Branching on symmetry in a 2-RDM bound: 11 electrons in 8 orbitals of the radical cation of oxamide

C₂H₄N₂O₂⁺, the radical cation of oxamide (SMILES NC(=O)C(N)=O, with its heavy atoms numbered from the left). It lies in the xy plane. Bond lengths in Å: N1–C2 1.29; C2–O3, C4–O6 1.18; C2–C4 1.79; N5–H9 1.02. We keep 11 electrons in 8 localized ROHF/6-31G orbitals of the doublet, and freeze the other 34. Filled in the mean field: 1 = σ(N5–H9), 2 = sp(O3), 3 = π(C2–O3), 4 = π(C4–O6), 5 = πz(C2–O3). Half filled: 6 = sp(C2) − p(O3) + sp(C4) + p(O6). Empty: 7 = πz*(N1–C2–O3), 8 = σ*(N5–H9).

H = Σ h_pq E_pq + ½ Σ (pq|rs)(E_pq E_rs − δ_qr E_ps), where E_pq = a_p†a_q + b_p†b_q, and a and b annihilate up and down electrons. Our bounds are for this finite model, defined by these rounded integrals, with h_pq = h_qp, (pq|rs) = (qp|rs) = (rs|pq) and all others zero. Repulsion integrals under 8 were replaced by their mean field. All energies are in millihartree.
h11 = −3603, h22 = −5312, h33 = −4672, h44 = −3539, h55 = −4856, h66 = −3868, h77 = −3656, h88 = −2470, h12 = 6, h13 = 31, h14 = −53, h16 = 39, h18 = −265, h23 = 6, h24 = −16, h26 = 34, h34 = 28, h36 = 541, h38 = −13, h46 = 417, h48 = −22, h57 = −532, h68 = −59
(11|11) = 769, (11|22) = 165, (11|33) = 187, (11|44) = 239, (11|55) = 167, (11|66) = 217, (11|77) = 165, (11|88) = 674, (22|22) = 890, (22|33) = 540, (22|44) = 194, (22|55) = 653, (22|66) = 384, (22|77) = 414, (22|88) = 157, (33|33) = 535, (33|44) = 270, (33|55) = 527, (33|66) = 393, (33|77) = 443, (33|88) = 177, (44|44) = 535, (44|55) = 215, (44|66) = 393, (44|77) = 252, (44|88) = 221, (55|55) = 655, (55|66) = 370, (55|77) = 470, (55|88) = 158, (66|66) = 395, (66|77) = 338, (66|88) = 203, (77|77) = 530, (77|88) = 157, (88|88) = 669
(18|18) = 164, (23|23) = 56, (25|25) = 85, (26|26) = 42, (27|27) = 34, (34|34) = 32, (35|35) = 24, (36|36) = 128, (37|37) = 16, (46|46) = 128, (56|56) = 12, (57|57) = 119, (67|67) = 10
(11|13) = 17, (11|16) = 29, (11|18) = 65, (11|23) = 9, (11|26) = −10, (11|34) = −14, (11|36) = 27, (11|38) = −12, (11|46) = −11, (11|48) = 11, (11|68) = −17, (22|18) = 20, (22|23) = 9, (22|26) = 10, (22|34) = 44, (22|36) = −204, (22|46) = −94, (22|57) = 185, (22|68) = 11, (33|16) = −10, (33|18) = 25, (33|23) = −8, (33|36) = −92, (33|38) = 12, (33|46) = −90, (33|57) = 54, (33|68) = 15, (44|13) = −10, (44|16) = −22, (44|18) = 22, (44|26) = −11, (44|36) = 90, (44|46) = 92, (44|57) = −24, (44|68) = 9, (55|18) = 20, (55|34) = 19, (55|36) = −142, (55|38) = 8, (55|46) = −90, (55|57) = 125, (55|68) = 12, (66|16) = −15, (66|18) = 25, (66|36) = −10, (66|38) = 8, (66|46) = 10, (66|57) = 26, (66|68) = 11, (77|16) = −8, (77|18) = 19, (77|34) = −25, (77|36) = −18, (77|38) = 15, (77|46) = −76, (77|48) = −8, (77|57) = −32, (77|68) = 15, (88|13) = 17, (88|16) = 29, (88|23) = 8, (88|26) = −9, (88|34) = −12, (88|36) = 24, (88|38) = −15, (88|46) = −9, (88|48) = 13, (88|68) = −21
(14|46) = −11, (18|38) = 9, (18|46) = −9, (18|68) = 15, (23|24) = 14, (23|26) = −46, (24|26) = −13, (25|27) = 51, (26|36) = −13, (34|36) = −38, (34|46) = 38, (34|57) = 32, (35|56) = −11, (35|67) = −11, (36|46) = 35, (36|57) = −88, (37|56) = −10, (46|57) = −9

We want a narrow window on the energy E of the lowest doublet. Does symmetry help more than further positivity conditions? The variational 2-RDM (two-electron reduced density matrix) lower bound, or bootstrap, is a semidefinite program. Its unknowns are the one- and two-body moments (expectation values), and it minimizes ⟨H⟩ under conditions that the true state meets. The moments that it finds, the minimizer, need not be those of any state. They can be taken real, and averaged over spin rotations and the changes of orbitals' signs that leave H unchanged. For an open shell, averaging over rotations makes the program smaller but the bound weaker. We start with the sum rules ⟨N⟩ = 11, ⟨E_pq N⟩ = 11⟨E_pq⟩ and ⟨S²⟩ = ¾, and with ⟨O†O⟩ ≥ 0 for every O that removes two electrons (the P condition), adds two (Q) or moves one (G). Our plan from the start is to branch on a symmetry. In the first step we compare that with some cheap conditions, and then we set a target for the gap. At each later step we try further conditions, going on to larger ones, up to a limit, if none gains much. We shortlist them by their results, and from that list keep the cheapest that meets the target, or else the cheapest that gains at least half as much as the best.

For orbital 1, say, α1 = a1†a1, β1 = b1†b1, α1′ = 1 − α1, n1 = E11, m1 = 2 − n1, q1 = n1 − 1, S1 is its spin, and z1, s1 and d1 project on zero, single and double occupation. A configuration lists the number of electrons in each orbital. The upper bound comes from a trial state, here the lowest doublet eigenvector, at −29052.710. Its main configurations, with their weights rounded down, are 22222100 96.0%, 22121210 1.6%, 22220120 0.99%, 02222102 0.67%, 22221110 0.31%, 22120220 0.11%. Numbers are computed in floating point unless they are called proved. Proved bounds are rounded outwards. Unproved energies and gains can be off by 1 in their last digit, as we round them so that they add up. Working uses the printed numbers, an expectation value given without working uses the unrounded moments, and a 0 may be a small number rounded.

Step 1. P, Q and G give −29053.754, which leaves a gap of 1.044. We show a few of the moments, rounded, in units of 10⁻⁴. We mostly pick ones that differ a lot from the trial state's, or that a test below depends on.
moment | meaning | trial state | minimizer
m1m3 | holes in σ(N5–H9) times holes in π(C2–O3) | 3 | 87
m3n8 | holes in π(C2–O3) times electrons in σ*(N5–H9) | 4 | 87
m5n7 | holes in πz(C2–O3) times electrons in πz*(N1–C2–O3) | 657 | 699
S3·S5 | spin correlation of π(C2–O3) and πz(C2–O3) | −24 | −51
S5·S6 | spin correlation of πz(C2–O3) and orbital 6 | −6 | 37
E63 | an electron from π(C2–O3) to orbital 6 | −234 | −236
E73E65 | electrons from π(C2–O3) to πz*(N1–C2–O3) and from πz(C2–O3) to orbital 6 | −641 | −422
Against the trial state, the minimizer changes the terms of H that move no electrons by +2.13. Among the others, it saves most on moving two electrons from π(C2–O3) and πz(C2–O3) to orbital 6 and πz*(N1–C2–O3) (−1.69).

To find the numbered tests, we scan thousands of simple inequalities at the minimizer, and pick a few that it breaks, favouring short ones with a large estimated gain.

(1) An odd number of electrons in πz(C2–O3), orbital 6 and πz*(N1–C2–O3) leaves a net spin. With Y = m5 + q6 − n7 and T = S5 − S6 + S7, Y + 2Tz is odd, so its square is at least 1, and averaging over rotations gives 3Y² + 4T² ≥ 3.
⟨Y²⟩ = ⟨1 + m5 + n7 + 2 z5 − s6 + 2 d7 + 2 m5q6 − 2 m5n7 − 2 q6n7⟩ = 10000 + 449 + 471 + 2(114) − 9812 + 2(132) + 2(175) − 2(699) − 2(194) = 164
⟨T²⟩ = ⟨¾ s5 + ¾ s6 + ¾ s7 − 2 S5·S6 + 2 S5·S7 − 2 S6·S7⟩ = ¾(220) + ¾(9812) + ¾(206) − 2(37) + 2(−149) − 2(−18) = 7342.5
⟨3Y² + 4T² − 3⟩ = 3(164) + 4(7342.5) − 30000 = −138, which is impossible. The trial state gives 98. Mixing in 138/236 ≈ 58% of the trial state would repair it, so alone it can close at most that much of the gap.

Erdahl's T1 condition is ⟨O†O + OO†⟩ ≥ 0 for any sum O of products of three annihilators. The three-body terms cancel. T2 is like T1, but for products of a creator followed by two annihilators. Braces limit O to some orbitals. Three sets in braces give the orbitals for each of O's three factors. Doublet or quartet limits O to that spin. Three-positivity is ⟨O†O⟩ ≥ 0 for every O with terms of degree one and three, with the three-body moments as new unknowns.
A condition's cost is its number of Lagrange multipliers: one for an equation or inequality, and r(r + 1)/2 for each spin block with r rows, which makes 6304 for P, Q and G. Its least eigenvalue is that of its matrix at the current minimizer, in the moments' units, with a row for each distinct product of operators. Its gain is the rise in the bound when we add it and solve again. Higher moments are chosen to make the least eigenvalue as large as possible, even where kept conditions share them.
To search for good orbitals for a type of condition, we estimate the gains of many choices, solve with up to three of the most promising, and list the best. Other candidates may just take the orbitals of a numbered test. In all we solve with 9 conditions, and list 6.
condition | cost | least eigenvalue | gain
(1) alone | 1 | – | 0.047
(1) for every choice of orbitals | 168 | – | 0.068
T2 on {3,5,7} | 423 | −9.3 | 0.212
quartet T2 on {5,6,7}†{3,6,7,8}{5,6,7,8} | 465 | −16 | 0.326
T1 on {2,3,5,6,7} | 875 | −34 | 0.357
three-positivity on {3,5,7} | 1094 | −6.8 | 0.273

Now consider symmetry. Every term of H changes the number of electrons in {5,7} by an even amount, so an eigenstate can be taken to have a definite parity there, which is that of the number of singly occupied orbitals.
{5,7} is even in the trial state, which requires −s5 + s7 = 0. The minimizer has ⟨−s5 + s7⟩ = −220 + 206 = −14, which shows that it mixes in the other parity.

We can ask that a few orbitals have a positive reduced density matrix, with only the electron numbers and spins that the other orbitals can complete. Its higher moments are new unknowns, shared with any other condition on those orbitals.
We can add the density matrix of such a set with both parities, or branch: solve once with only its even states and once with only its odd ones, and take the lower of the two bounds.
orbitals | both parities | even | odd | gain
{5,7} | −29053.739 | −29053.612 | −28854.173 | 0.142
As planned, we branch on {5,7}, which gains less than the best of the conditions above, even though we put a low cap on their cost. The density matrix with both parities already gives 0.015 of that gain. Adding all of T1 instead would gain 0.503 at a cost of 15792. The odd branch is already above the trial state, so only the even one needs more work, and its gap is 0.902. We set a target of 0.07. From now on, a density matrix keeps only the states that can occur in that branch.

Step 2.
moment | meaning | trial state | minimizer
d7 | πz*(N1–C2–O3) doubly occupied | 117 | 126
m5n7 | holes in πz(C2–O3) times electrons in πz*(N1–C2–O3) | 657 | 689
S3·S5 | spin correlation of π(C2–O3) and πz(C2–O3) | −24 | −41
S5·S6 | spin correlation of πz(C2–O3) and orbital 6 | −6 | 29
E73E65 | electrons from π(C2–O3) to πz*(N1–C2–O3) and from πz(C2–O3) to orbital 6 | −641 | −502

The negative eigenvalues of the whole T1 matrix, over spin orbitals, add up to −260 in those units, with most weight on products of the orbitals 158 (17%), 567 (14%), 577 (10%) and 168 (10%). Those of T2 add up to −1434, led by 7†57 (6%), 5†57 (5%), 6†57 (4%) and 5†37 (4%).

(2) This tests the spins and occupations of π(C2–O3), πz(C2–O3) and πz*(N1–C2–O3) with the T2 operators u = b7†a5a7 and v = b3†a3a5, writing (u,v) for ⟨u†v + vu†⟩.
(u,u) = ⟨α5α7β7′ + α5′α7′β7⟩ = ⟨½ n7 − d7 + ⅔ S5·S7⟩ = ½(457) − 126 + ⅔(−153) = 0.5
(v,v) = ⟨α3β3′α5 + α3′β3α5′⟩ = ⟨½ m3 − z3 + ⅔ S3·S5⟩ = ½(195) − 6 + ⅔(−41) ≈ 64
(u,v) = ⟨a3†b7†b3a7⟩ = ⟨−⅔ S3·S7⟩ = −⅔(31) ≈ −20.7
For O = 5u + v, (O,O) = 25(0.5) + 64 + 10(−20.7) = −130.5, which is impossible. The trial state gives 26.6.

(3) An odd number of electrons in π(C2–O3) leaves a net spin. With Y = m3 − 1 and T = S3 + 2 S5 + 2 S7, Y + 2Tz is odd, so 3Y² + 4T² ≥ 3.
⟨Y²⟩ = ⟨1 − m3 + 2 z3⟩ = 10000 − 195 + 2(6) = 9817
⟨T²⟩ = ⟨¾ s3 + 3 s5 + 3 s7 + 4 S3·S5 + 4 S3·S7 + 8 S5·S7⟩ = ¾(183) + 3(205) + 3(205) + 4(−41) + 4(31) + 8(−153) ≈ 103
⟨3Y² + 4T² − 3⟩ = 3(9817) + 4(103) − 30000 = −137, which is impossible. The trial state gives 99.

(4) X = m2 + m3 + m5 − n7, or 6 less the electrons in sp(O3), π(C2–O3), πz(C2–O3) and πz*(N1–C2–O3), takes integer values, so X² ≥ X.
⟨X⟩ = ⟨m2 + m3 + m5 − n7⟩ = 6 + 195 + 447 − 457 = 191
⟨X²⟩ = ⟨m2 + m3 + m5 + n7 + 2 z2 + 2 z3 + 2 z5 + 2 d7 + 2 m2m3 + 2 m2m5 − 2 m2n7 + 2 m3m5 − 2 m3n7 − 2 m5n7⟩ = 6 + 195 + 447 + 457 + 2(3) + 2(6) + 2(121) + 2(126) + 2(3) + 2(0) − 2(11) + 2(206) − 2(226) − 2(689) = 183
⟨½X(X − 1)⟩ = ½(183) − ½(191) = −4, which is impossible. The trial state gives 0.1.

T2′ extends T2 by letting each of its two squares add its own single annihilators, on any of the same orbitals, to O. A density matrix has a row for each allowed state.
We solve with 12 conditions, and list 10.
condition | cost | least eigenvalue | gain
(4) alone | 1 | – | 0.009
density matrix of {3,5,7} | 36 | −1.7 | 0.165
(3) for every choice of orbitals | 168 | – | 0.035
density matrices of {3,5,7}, {3,6,7} and {5,6,7} | 173 | −5.8 | 0.296
density matrix of {3,5,6,7} | 247 | −3.3 | 0.454
density matrix of {2,3,5,7} | 247 | −0.52 | 0.211
T1 on {5,7}{1,3,6}{5,7,8} | 345 | −26 | 0.245
T2′ on {3,5,7}†{3,7}{5,7} | 423 | −7.3 | 0.129
T2 on {3,5,7} | 423 | −7.9 | 0.129
T1 on {2,3,5,6,7} | 875 | −27 | 0.302
We keep the density matrices of {3,5,7}, {3,6,7} and {5,6,7}, and the gap falls to 0.606.

Step 3.
moment | meaning | trial state | minimizer
m1m3 | holes in σ(N5–H9) times holes in π(C2–O3) | 3 | 83
m3n8 | holes in π(C2–O3) times electrons in σ*(N5–H9) | 4 | 87
n7n8 | electrons in πz*(N1–C2–O3) times electrons in σ*(N5–H9) | 6 | 70
S1·S7 | spin correlation of σ(N5–H9) and πz*(N1–C2–O3) | 0 | 5
E63E75 | electrons from π(C2–O3) to orbital 6 and from πz(C2–O3) to πz*(N1–C2–O3) | 1764 | 1816

The negative eigenvalues of T1 add up to −147, led by 158 (21%), 168 (19%), 138 (13%) and 577 (7%). Those of T2 add up to −941, led by 7†18 (5%), 5†57 (4%), 7†57 (4%) and 8†18 (3%).

(5) This tests a diagonal element of T2 on σ(N5–H9), πz*(N1–C2–O3) and σ*(N5–H9), with u = a7†a1a8.
(u,u) = ⟨α1α7′α8 + α1′α7α8′⟩ = ⟨½ n8 + ¼ m1n7 − ¼ m1n8 − ¼ n7n8 − ⅓ S1·S7 + ⅓ S1·S8 − ⅓ S7·S8⟩ = ½(147) + ¼(53) − ¼(288) − ¼(70) − ⅓(5) + ⅓(−1) − ⅓(−4) ≈ −3.4, which is impossible. The trial state gives 0.9.

We solve with 10 conditions, and list 6.
condition | cost | least eigenvalue | gain
T2 on {7}†{1}{8} | 4 | −7.8 | 0.026
density matrix of {3,5,6,7} | 247 | −0.69 | 0.158
density matrices of {1,3,6}, {1,3,8}, {1,6,8} and {6,7,8} | 413 | −2.3 | 0.101
T2′ on {3,5,6}†{3,5}{5,7} | 480 | −1.5 | 0.032
T1 on {2,3,5,6,7} | 875 | −4.4 | 0.079
T1 on {6,8}{1,5,7,8}{3,4,5,6} | 1609 | −12 | 0.078
We keep the density matrix of {3,5,6,7}, and the gap falls to 0.448.

Step 4.
moment | meaning | trial state | minimizer
m1m3 | holes in σ(N5–H9) times holes in π(C2–O3) | 3 | 94
m3n8 | holes in π(C2–O3) times electrons in σ*(N5–H9) | 4 | 98
S3·S8 | spin correlation of π(C2–O3) and σ*(N5–H9) | 0 | −4
S6·S8 | spin correlation of orbital 6 and σ*(N5–H9) | 0 | −8
E75² | a pair from πz(C2–O3) to πz*(N1–C2–O3) | −1982 | −2014
Against the trial state, the minimizer changes the terms of H that move no electrons by +1.01. Among the others, it saves most on moving a pair from πz(C2–O3) to πz*(N1–C2–O3) (−0.38), then two electrons from π(C2–O3) and πz(C2–O3) to orbital 6 and πz*(N1–C2–O3) (−0.35), then an electron from π(C2–O3) to orbital 6 (−0.13).

The negative eigenvalues of T1 add up to −153, led by 168 (21%), 158 (18%), 138 (14%) and 157 (9%). Those of T2 add up to −990, led by 8†18 (4%), 7†18 (4%), 7†57 (4%) and 8†68 (3%).

(6) W = 3 S3·S8 + 2 S6·S8 vanishes unless σ*(N5–H9) has an unpaired electron. If only orbital 3 has one too, W ≥ −9/4, and if only 6 has, W ≥ −3/2. If both have, W is 5/4 in the quartet and −5/4 ± ½√7 in the doublets. So, rounding down, W ≥ −(21/8) s8.
⟨(21/8) s8 + 3 S3·S8 + 2 S6·S8⟩ = (21/8)(1) + 3(−4) + 2(−8) ≈ −25.4, which is impossible. The trial state gives 2.9.

A triangle inequality says that the probabilities of an occupation pattern on three spin orbitals and of its opposite have a nonnegative sum.
We solve with 19 conditions, and list 12. From a long list like this one we also drop some at random, but never the best of all.
condition | cost | least eigenvalue | gain
(6) alone | 1 | – | 0.002
T1 on {8}{1,3,6,7}{3,5,6,7} | 331 | −11 | 0.102
(6) for every choice of orbitals | 336 | – | 0.004
density matrices of {1,3,6}, {1,3,8}, {1,6,8} and {6,7,8} | 413 | −2.7 | 0.099
density matrices of {1,2,3}, {1,3,6}, {1,3,8} and {1,6,8} | 416 | −2.7 | 0.088
T1 on {1,3,5,6,8} | 875 | −11 | 0.079
all triangle inequalities | 1120 | −4.7 | 0.035
quartet T2 on {1,3,4,6,8} | 1275 | −5.4 | 0.023
density matrices of {1,4,6,8} and {1,6,7,8} | 1550 | −0.65 | 0.161
T1 on {1,3,4,5,6,8} | 2695 | −11 | 0.093
T2′ on {1,6,7,8} | 2928 | −13 | 0.101
T2′ on {1,3,4,5,6,7}†{5,7}{1,5,6,7} | 4035 | −18 | 0.135
We keep T1 on {8}{1,3,6,7}{3,5,6,7}, and the gap falls to 0.346.

Step 5. The unit is now 10⁻⁵.
moment | meaning | trial state | minimizer
m1m3 | holes in σ(N5–H9) times holes in π(C2–O3) | 33 | 862
m3n8 | holes in π(C2–O3) times electrons in σ*(N5–H9) | 41 | 902
E32² | a pair from sp(O3) to π(C2–O3) | 38 | 49
E75² | a pair from πz(C2–O3) to πz*(N1–C2–O3) | −19821 | −20042
E86m5 | an electron from orbital 6 to σ*(N5–H9), times holes in πz(C2–O3) | −9 | −606

The negative eigenvalues of T1 add up to −1019, led by 157 (14%), 168 (14%), 178 (12%) and 158 (9%). Those of T2 add up to −7595, led by 5†18 (5%), 8†18 (5%), 7†18 (4%) and 1†18 (4%).

(7) This tests the amplitude for moving an electron from orbital 6 to σ*(N5–H9) with the T2 operators u = b8†a5a8, v = b3†a5a8 and w = b6†a5a8.
(u,u) = ⟨α5α8β8′ + α5′α8′β8⟩ = ⟨½ n8 − d8 + ⅔ S5·S8⟩ = 10
(v,v) = ⟨β3′α5α8 + β3α5′α8′⟩ = ⟨½ m5 − ¼ m3m5 + ¼ m3n8 − ¼ m5n8 + ⅓ S3·S5 + ⅓ S3·S8 + ⅓ S5·S8⟩ = 1740
(w,w) = ⟨α5β6′α8 + α5′β6α8′⟩ = ⟨¼ m5 + ¼ n8 + ¼ m5q6 − ¼ m5n8 − ¼ q6n8 + ⅓ S5·S6 + ⅓ S5·S8 + ⅓ S6·S8⟩ = 1662
(u,v) = ⟨b8†b3α5′ − b8†b3α8⟩ = ⟨−½ E83n8 + ⅓ E83m5 − ⅙ E85E53⟩ = −93
(u,w) = ⟨b8†b6α5′ − b8†b6α8⟩ = ⟨−½ E86n8 + ⅓ E86m5 − ⅙ E85E56⟩ = −180
(v,w) = ⟨b6†b3α5′ − b6†b3α8⟩ = ⟨⅓ E63m5 − ⅓ E63n8 − ⅙ E65E53 − ⅙ E83E68⟩ = −475
For O = 11u + v + w, (O,O) = 121(10) + 1740 + 1662 + 22(−93) + 22(−180) + 2(−475) = −2344, which is impossible. The trial state gives 3189.

(8) An orbital that is empty or doubly occupied acts as a spin ½ (Anderson's pseudospin), which adding a pair flips. W = ¼[(n2 − 1)(n3 − 1) + (E23² + E32²)] is a product of the pseudospins of sp(O3) and π(C2–O3). It is ¼ or −¾ if neither is singly occupied, and otherwise 0. So W ≤ ¼(1 − s3).
⟨¼(1 − s3) − W⟩ = ⟨¼ m2 + ½ z3 − ¼ m2m3 − ½ E32²⟩ = ¼(57.5) + ½(27.4) − ¼(22.6) − ½(48.7) = −1.925, which is impossible. The trial state gives 1.

We solve with 19 conditions, and list 12.
condition | cost | least eigenvalue | gain
density matrix of {2,3} | 15 | −1.8 | 0.003
T2 on {3,6,8}†{5}{8} | 27 | −22 | 0.008
(8) for every choice of orbitals | 56 | – | 0.001
density matrix of {1,3,6,8} | 847 | −7.7 | 0.104
all triangle inequalities | 1120 | −5.0 | 0.001
density matrices of {1,4,6,8} and {1,6,7,8} | 1550 | −5.0 | 0.104
T2 on {3,5,6,8} | 2380 | −53 | 0.018
T1 on {1,2,3,4,6,7,8} | 6958 | −21 | 0.029
T2 on {3,4,5,6,7}†{3,4,5,7}{3,5,6,7} | 7945 | −21 | 0.066
all of T1 | 15792 | −91 | 0.079
T2′ on {2,3,4,5,6,7} | 30201 | −53 | 0.150
T2′ on {1,2,3,4,5,6,8}†{1,3,5,7,8}{1,3,4,5,6,7,8} | 64816 | −449 | 0.270
The last addition has cut the gain of all triangle inequalities from 0.035 to 0.001. We keep T2′ on {2,3,4,5,6,7}, and the gap falls to 0.196.

Step 6.
moment | meaning | trial state | minimizer
d8 | σ*(N5–H9) doubly occupied | 717 | 729
m1m3 | holes in σ(N5–H9) times holes in π(C2–O3) | 33 | 807
m3n8 | holes in π(C2–O3) times electrons in σ*(N5–H9) | 41 | 818
E81² | a pair from σ(N5–H9) to σ*(N5–H9) | −16652 | −16731
E86m5 | an electron from orbital 6 to σ*(N5–H9), times holes in πz(C2–O3) | −9 | −537

The negative eigenvalues of T1 add up to −978, led by 178 (23%), 378 (10%), 168 (10%) and 158 (8%). Those of T2 add up to −6421, led by 8†18 (5%), 5†18 (5%), 8†78 (4%) and 7†18 (4%).

(9) This tests the amplitude for moving an electron from orbital 6 to σ*(N5–H9) with the T2′ operators u = b8†b6a8, v = β3′a8 and w = α5′a8.
(u,u) = ⟨β6α8β8′ + β6′α8′β8⟩ = ⟨½ n8 − d8 − ⅔ S6·S8⟩ = ½(1466) − 729 − ⅔(0) = 4
(v,v) = ⟨β3′α8 + β3′α8′⟩ = ⟨½ m3⟩ = ½(1887) = 943.5
(w,w) = ⟨α5′α8 + α5′α8′⟩ = ⟨½ m5⟩ = ½(4344) = 2172
(u,v) = ⟨b8†b6β3′⟩ = ⟨⅙ E86m3 + ⅙ E83E36⟩ = ⅙(140) + ⅙(124) = 44
(u,w) = ⟨b8†b6α5′⟩ = ⟨⅓ E86m5 − ⅙ E85E56⟩ = ⅓(−537) − ⅙(−84) = −165
(v,w) = ⟨β3′α5′⟩ = ⟨¼ m3m5 − ⅓ S3·S5⟩ = ¼(1931) − ⅓(−239) ≈ 562
For O = 14u − v + w, (O,O) = 196(4) + 943.5 + 2172 − 28(44) + 28(−165) − 2(562) = −3076.5, which is impossible. The trial state gives 2962.

condition | cost | least eigenvalue | gain
all triangle inequalities | 1120 | −1.1 | 0.001
T2′ on {3,5,6,8} | 2928 | −58 | 0.020
T2′ on {3,5,6,7,8}†{3,5,7}{3,5,6,7,8} | 7705 | −198 | 0.050
all of T1 | 15792 | −79 | 0.061
T2′ on {1,2,3,4,5,6,8}†{1,3,5,7,8}{1,3,4,5,6,7,8} | 64816 | −418 | 0.157
We keep T2′ on {1,2,3,4,5,6,8}†{1,3,5,7,8}{1,3,4,5,6,7,8}, and the gap falls to 0.039.

That meets the target. Without branching, the same additions and the density matrix of {5,7} with both parities would leave 0.041. For comparison, the even branch would leave 0.449 with all of T1 at a cost of 15792, or 0.010 with all of T2′ at a cost of 164856.

For the member of the multiplet with Sz = S, which S₊ annihilates, instead of the average over rotations, P, Q and G alone would cost 18200 and leave an energy gap of 0.347.

For the conditions that we kept, the Lagrange multipliers write H as a constant plus terms with nonnegative expectation values (a sum-of-squares certificate, too long to print). Rounding them and the trial state, checking in exact arithmetic and rounding the result outwards proves that the odd branch is at least −28854.174, and that −29052.750 ≤ E ≤ −29052.710.
Evaluating the certificate in the trial state shows where the remaining gap is, rounded so as to add up: 0.005 in Q, 0.004 in G, 0.001 in the density matrices of {3,5,7}, {3,6,7} and {5,6,7}, 0.003 in the density matrix of {3,5,6,7}, 0.011 in T2′ on {2,3,4,5,6,7} and 0.015 in T2′ on {1,2,3,4,5,6,8}†{1,3,5,7,8}{1,3,4,5,6,7,8}. The other conditions have under 0.001 each.